Temple's bound for H₁₀⁹⁺ as an octagonal bipyramid

Nuclei 1–8 (charge 1) are at height z = 0, 1.95 from the z axis, at azimuths 0°, 45°, …, 315°; nucleus 9 (charge 1) is at (0,0,1.8); nucleus 10 (charge 1) is at (0,0,−1.8). They are held fixed. An electron in ℝ³, at distances r₁, …, r₁₀ from them, has H = −½Δ − 1/r₁ − … − 1/r₁₀ in atomic units. We enclose its ground energy E from a trial function's mean ⟨H⟩ and variance σ².

Bounds are rounded outwards (lower ones down, upper ones up), and gaps come from the printed numbers. Each basis's ⟨H⟩ and Eckart's numerator are rounded up, and ρ and Eckart's denominator down.

The point group D₈h makes the sites within {1–8} and {9,10} equivalent. The distances, which the sums use unrounded, are
site | to 1–8 | to 9,10 | others' charge/distance, summed | ⟨H⟩ in its 1s orbital
1 | 1.49 (×2), 2.76 (×2), 3.60 (×2), 3.9 | 2.65 (×2) | 3.63 | −3.93
9 | 2.65 (×8) | 3.6 | 3.29 | −3.74

The ground state has no node, so the group leaves it unchanged, and all trial functions below are invariant too. If ρ is at most the next level of that symmetry, then ⟨(H−E)(H−ρ)⟩ ≥ 0, so E ≥ ⟨H⟩ − σ²/(ρ − ⟨H⟩) once ⟨H⟩ < ρ. Birman–Schwinger with N Sturmian shells on each of the 10 sites and a bounded tail certifies these floors under the first three such levels:
N | lowest | second | third | time
2 | −8.11 | −8.00 | −6.40 | 20 ms
4 | −4.97 | −4.15 | −3.65 | 10 ms
6 | −4.73 | −3.65 | −3.16 | 20 ms
8 | −4.71 | −3.60 | −3.12 | 30 ms
12 | −4.70 | −3.58 | −3.12 | 0.1 s
20 | −4.693 | −3.567 | −3.109 | 2.1 s
So take ρ = −3.57.

As a first trial function u, add up
10e^(−0.6rᵢ²) + 7e^(−4rᵢ²) for i = 1–8;
e^(−0.12rᵢ²) + 9e^(−0.6rᵢ²) + 2e^(−4rᵢ²) for i = 9,10.
With T = −½Δ and V = T − H, normalized u has ⟨T⟩ = 0.471, ⟨V⟩ = 4.949, ‖Tu‖² = 0.997, 2⟨Tu,Vu⟩ = 6.330 and ⟨V²⟩ = 26.053. So ⟨H⟩ is in [−4.479, −4.478] and σ² = ‖Hu‖² − ⟨H⟩² ≈ 0.997 − 6.330 + 26.053 − 20.058, from unrounded integrals, is at most 0.662, which gives E ≥ −4.479 − 0.662/0.908 ≥ −5.21.

Now give each site Gaussians with exponents 0.03×2.5ʲ, j = 0–31 for s, 1–10 for p, 1–6 for d and 2–4 for f, and keep their combinations of that symmetry; the interval integrals take 18 s. Temple uses the Ritz vector, and Lehmann's bound is Temple's maximized over the basis, which grows in j or in angular momentum, whichever gives the smaller σ². The split is the percentage of σ² within 0.1 of a site, from 0.1 to 1, and beyond 1 (uncertified).
basis | size | ⟨H⟩ | σ² ≤ | split | Temple | Lehmann | its gap/(−E)
s, j≤3 | 8 | −4.462 | 0.872 | 23/44/33 | −5.44 | −5.37 | 19%
sp, j≤3 | 14 | −4.636 | 0.483 | 34/49/17 | −5.09 | −5.01 | 8.0%
sp, j≤6 | 26 | −4.674 | 0.284 | 70/15/15 | −4.94 | −4.89 | 4.6%
sp, j≤10 | 42 | −4.6756 | 0.103 | 45/13/42 | −4.769 | −4.753 | 1.6%
spd, j≤10 | 60 | −4.6917 | 0.0438 | 96/2/2 | −4.731 | −4.721 | 0.62%
spd, j≤15 | 70 | −4.69173 | 0.00605 | 76/9/15 | −4.6972 | −4.6963 | 0.097%
spd, j≤20 | 80 | −4.69173 | 0.00213 | 32/26/42 | −4.6937 | −4.6930 | 0.027%
spdf, j≤20 | 89 | −4.691888 | 0.000506 | 90/7/3 | −4.69234 | −4.69231 | 0.0090%
spdf, j≤25 | 99 | −4.6918883 | 0.000102 | 49/34/17 | −4.691980 | −4.691971 | 0.0018%
spdf, j≤31 | 111 | −4.6918883 | 5.94×10⁻⁵ | 13/58/29 | −4.691942 | −4.691934 | 0.00097%
In the last row Temple's bound is 5.94×10⁻⁵/1.12 ≈ 5.3×10⁻⁵ under ⟨H⟩, and beats the Sturmian floor −4.693.

Raising the top exponent from 286 to 27940 divides σ² by 7.2 and lifts Temple's bound by 0.034, while the unrounded ⟨H⟩ moves by 6×10⁻⁶. A missing cusp costs variance in proportion to (charge × ψ)² at the site. The best ψ has |ψ| = 0.22 at {1–8} and |ψ| = 0.13 at {9,10}, which, counting every site, predicts shares of 92% and 8%; within 0.1 of the sites, the row spd, j≤10 has 92% and 8%.

Leaving out some of the 111 functions moves the two unrounded bounds as follows:
left out | ⟨H⟩ rises by | Lehmann falls by
j>10 | 5.6×10⁻⁶ | 0.027
exponents up to 0.075 | 2.4×10⁻⁶ | 1.3×10⁻⁵
p | 0.0028 | 0.015
d | 0.0027 | 0.0044
f | 0.00015 | 0.00060
those on {1–8} | 0.052 | 0.075
those on {9,10} | 0.0044 | 0.0015

The second level's floor from N = 2, −8.00, is under E itself and can't serve as ρ. With ρ = −4.15 from N = 4, Temple's last gap would be 0.00011 in place of 5.3×10⁻⁵. Ignoring symmetry, ρ couldn't exceed the first excited level, about −4.253 (uncertified), which would widen the gap at least 2.5-fold. Lehmann's method with two levels under ρ = −3.11 gives E ≥ −4.691920. Its floor for the second level of this symmetry, with the second Ritz value, puts that level in [−3.56538, −3.56503], which is [1.12650, 1.12689] above E. By Eckart's inequality, at most (⟨H⟩ − E)/(ρ − E) ≤ 3.2×10⁻⁵/1.12 ≤ 2.9×10⁻⁵ of the last Ritz vector's squared norm lies outside the true state. Altogether −4.69192 ≤ E ≤ −4.6918883.